Charge transfer with three strictly correlated electrons on 6 sites of a simple cubic lattice

A finite lattice model has three electrons, at most one per site. The sites are A (0,0,0), B (1,0,0), C (1,1,0), D (5,0,0), E (4,0,1), F (5,0,1). The softened Coulomb pair energy 500/√(r² + 4) is rounded to w = 224, 204, 134, 129, 112, 109, 107, 93, 91 at squared distances r² = 1, 2, 10, 11, 16, 17, 18, 25, 26. For 0 ≤ x ≤ 1 the mean occupations are ρ = A 1 − x, B 0.4, C 0.7, D x, E 0.4, F 0.5. A plan is a mixture of configurations (lists of occupied sites) with these means, and V(x) is the least mean repulsion of any plan.

The pair energies are
    B   C   D   E   F
A 224 204  93 109  91
B     224 112 134 109
C         109 129 107
D             204 224
E                 224

Lower bounds. For a potential u on the sites, let c be the least of repulsion minus summed u over the 20 configurations. Averaging over a plan gives V(x) ≥ c + Σ u_i ρ_i(x), a line of slope u_D − u_A. Each u below is optimal at the stated x, and a configuration that attains c is in brackets.
1. At x = 0, u = (212, 250, 228, 4, 40, 0) has c = 652 − 690 = −38 (ABC) and Σuρ = 487.6 − 208x, so V ≥ 449.6 − 208x.
2. At x = 1, u = (0, 41, 36, 41, 38, 36) has c = 406 − 79 = 327 (ADE) and Σuρ = 74.8 + 41x, so V ≥ 401.8 + 41x.
3. Lines 1 and 2 cross at x ≈ 0.19, where u = (24, 62, 40, 4, 40, 0) has c = 424 − 86 = 338 (ABF) and Σuρ = 92.8 − 20x, so V ≥ 430.8 − 20x.
4. Lines 2 and 3 cross at x ≈ 0.48, where u = (4, 42, 40, 4, 40, 0) has c = 406 − 48 = 358 (ACD) and Σuρ = 64.8, so V ≥ 422.8.
5. Lines 2 and 4 cross at x ≈ 0.51, where u = (0, 38, 36, 38, 36, 34) has c = 406 − 74 = 332 (ACD) and Σuρ = 71.8 + 38x, so V ≥ 403.8 + 38x.
6. Lines 2 and 5 cross at x ≈ 0.67, where u = (0, 39, 36, 39, 36, 34) has c = 406 − 75 = 331 (ACD) and Σuρ = 72.2 + 39x, so V ≥ 403.2 + 39x.

Upper bounds. At both ends, and wherever the highest line changes, a plan attains it:
x = 0: 0.4 ACE + 0.3 ABF + 0.2 ACF + 0.1 ABC costs 0.4·442 + 0.3·424 + 0.2·402 + 0.1·652 = 449.6.
Lines 1 and 3, x = 18.8/188 = 0.1: 0.4 ACE + 0.3 ABF + 0.1 ACD + 0.1 ACF + 0.1 BCF costs 0.4·442 + 0.3·424 + 0.1·406 + 0.1·402 + 0.1·440 = 428.8.
Lines 3 and 4, x = 8/20 = 0.4: 0.4 BCF + 0.3 ADE + 0.1 ACD + 0.1 ACE + 0.1 ACF costs 0.4·440 + 0.3·406 + 0.1·406 + 0.1·442 + 0.1·402 = 422.8.
Lines 4 and 5, x = 19/38 = 0.5: 0.4 BCF + 0.3 ADE + 0.1 ACD + 0.1 ACF + 0.1 CDE costs 0.4·440 + 0.3·406 + 0.1·406 + 0.1·402 + 0.1·442 = 422.8.
Lines 5 and 6, x = 0.6: 0.4 BCF + 0.3 ADE + 0.1 ACD + 0.1 CDE + 0.1 CDF costs 0.4·440 + 0.3·406 + 0.1·406 + 0.1·442 + 0.1·440 = 426.6.
Lines 6 and 2, x = 1.4/2 = 0.7: 0.3 ADE + 0.3 BCF + 0.2 CDF + 0.1 BCD + 0.1 CDE costs 0.3·406 + 0.3·440 + 0.2·440 + 0.1·445 + 0.1·442 = 430.5.
x = 1: 0.4 CDE + 0.3 BDF + 0.2 CDF + 0.1 BCD costs 0.4·442 + 0.3·445 + 0.2·440 + 0.1·445 = 442.8.
Mixing neighbouring plans attains it in between, so V is exact throughout. Its greatest sag below its end-to-end chord is 24.08, and relative to that the largest gap was 72% with 2 lines, 6.3% with 3, 1.9% with 4 and 0.28% with 5.

At a kink two potentials are optimal, so their difference stops a combination of counts n from fluctuating:
x | slope | in every optimal plan
0.1 | −208 → −20 | n(DEF) = 1
0.4 | −20 → 0 | n(AB) = 1
0.5 | 0 → 38 | n(DF) = 1
0.6 | 38 → 39 | n(BD) = 1
0.7 | 39 → 41 | n(AC) = 1
For any bias b between −208 and −20, V(x) − bx is least at x = 0.1.